Stark shift of methyl cyanate at 20 kV/cm

Treat methyl cyanate (SMILES COC#N) as a rigid rotor with principal axes a, b and c, ignoring nuclear spin. Its calculated dipole (B3LYP/def2-SVPD) is 4.59 D along the a axis and 0.45 D along the b axis. With no angular momentum about the field, a state is a function of the field's direction n = (x, y, z) in the frame (a, b, c). In GHz, with its rounded rotational constants, a coupling of 0.5034 per D·kV/cm and L = −i n×∇ on the unit sphere,

H = 41.9 L_x² + 5.18 L_y² + 4.75 L_z² − 46.2x − 4.5y.

Bound its lowest eigenvalue E, and how well 20 kV/cm orients the dipole. All claims are about this model, not about experiment.

Bounds, including derived ones and any figure marked "at least", are rounded outwards (lower ones down, upper ones up), and the field term's minimum is rounded down. Gaps and percentages come from the printed bounds.

The field term alone gives E ≥ −46.4187. To use the kinetic energy, take Barta's bound E ≥ min Hψ/ψ with ψ = exp(k·n). The linear part of this local energy is (9.93k_x − 46.2)x + (46.65k_y − 4.5)y, when k_z = 0, and the rest is −41.9(n×k)_x² − 5.18(n×k)_y² − 4.75(n×k)_z². Cancelling the linear part, with k ≈ (4.65, 0.0965, 0), proves E ≥ −112.6, worse than before. The better choice k = (1.85, 0.07, 0) has

Hψ/ψ ≈ −27.83x − 1.235y − 0.023x² + 1.23xy − 16.257y² − 17.934z².

Add 17.94(x² + y² + z² − 1), which is zero, and complete the squares:

17.92(x + 0.03433y − 0.7766)² + 1.662(y − 0.08395)² + 0.00614z² − 28.758.

Done in exact fractions, this gives E ≥ −28.76.

From above, k = (2.14, 0.08, 0) has |⟨n⟩| = coth 2|k| − 1/(2|k|) = 0.7668993, with |k| = 2.141495, and energy (0.7668993/2.141495)(4.965·2.14² + 23.325·0.08² − 46.2·2.14 − 4.5·0.08). Hence E ≤ −27.338.

For a convergent ladder, keep the spherical harmonics up to J, and within the rest replace the field term by its minimum, about −46.4187. That lowers H and leaves only shell J + 1 coupled; higher shells lie above 4.75(J + 2)(J + 3) − 46.4187. At J = 0 the coupled levels solve E = −46.2²/[3(−36.49 − E)] − 4.5²/[3(0.23 − E)], the rest of shell 1 lies at 0.66, and the bound is the least of all these.

J | lower | Ritz (upper) | gap/|E| | time
0 | −51 | 0 | 186% | 5 ms
1 | −38 | −22 | 58% | 5 ms
2 | −28.2 | −26.8 | 5.1% | 5 ms
3 | −27.437 | −27.382 | 0.20% | 6 ms
4 | −27.4167 | −27.4155 | 0.0044% | 7 ms
5 | −27.416381 | −27.416366 | 5.5×10⁻⁵% | 8 ms
6 | −27.416379 | −27.416378 | 3.6×10⁻⁶% | 10 ms

So the exponentials miss E by 4.9% from below and 0.29% from above, and the ladder passes them at J = 2 and J = 3. Second-order perturbation theory, −(46.2²/9.93 + 4.5²/46.65)/3 = −71.8, is too low by at least 44. Harmonic libration about the field, with quanta 21.00 and 22.65, gives half their sum less 46.4187, or −24.59, too high by at least 2.8. Taken alone, the dipole along a gives [−27.354, −27.353] and the dipole along b gives [−0.14446, −0.14445]; their sum is too low by at least 0.081.

E is concave in the field, and its slope against the relative field is −√(46.2² + 4.5²)⟨cos⟩, for the angle between dipole and field. At 19.8 and 20.2 kV/cm it is at least −27.06141 and −27.7719, against at most −27.41637 midway. So (−27.06141 + 27.41637)/0.01 ≤ √(46.2² + 4.5²)⟨cos⟩ ≤ (−27.41637 + 27.7719)/0.01, and for methyl cyanate ⟨cos⟩ lies in [0.7646, 0.7660]. The last Ritz state has ⟨n⟩ = (0.766, 0.028, 0), uncertified, for a dipole along (0.995, 0.097, 0). The next eigenvalue of this H, 9.93 above E without a field, lies in [9.387087, 9.387097] by the last row's matrices, which is 36.8034 to 36.8035 above it.

Gaps and ratios use the printed bounds unless stated. Intermediate decimals and uncertified values are each rounded from full precision. The comparisons with E use the table's best bounds, which are tighter than the worked exponentials'.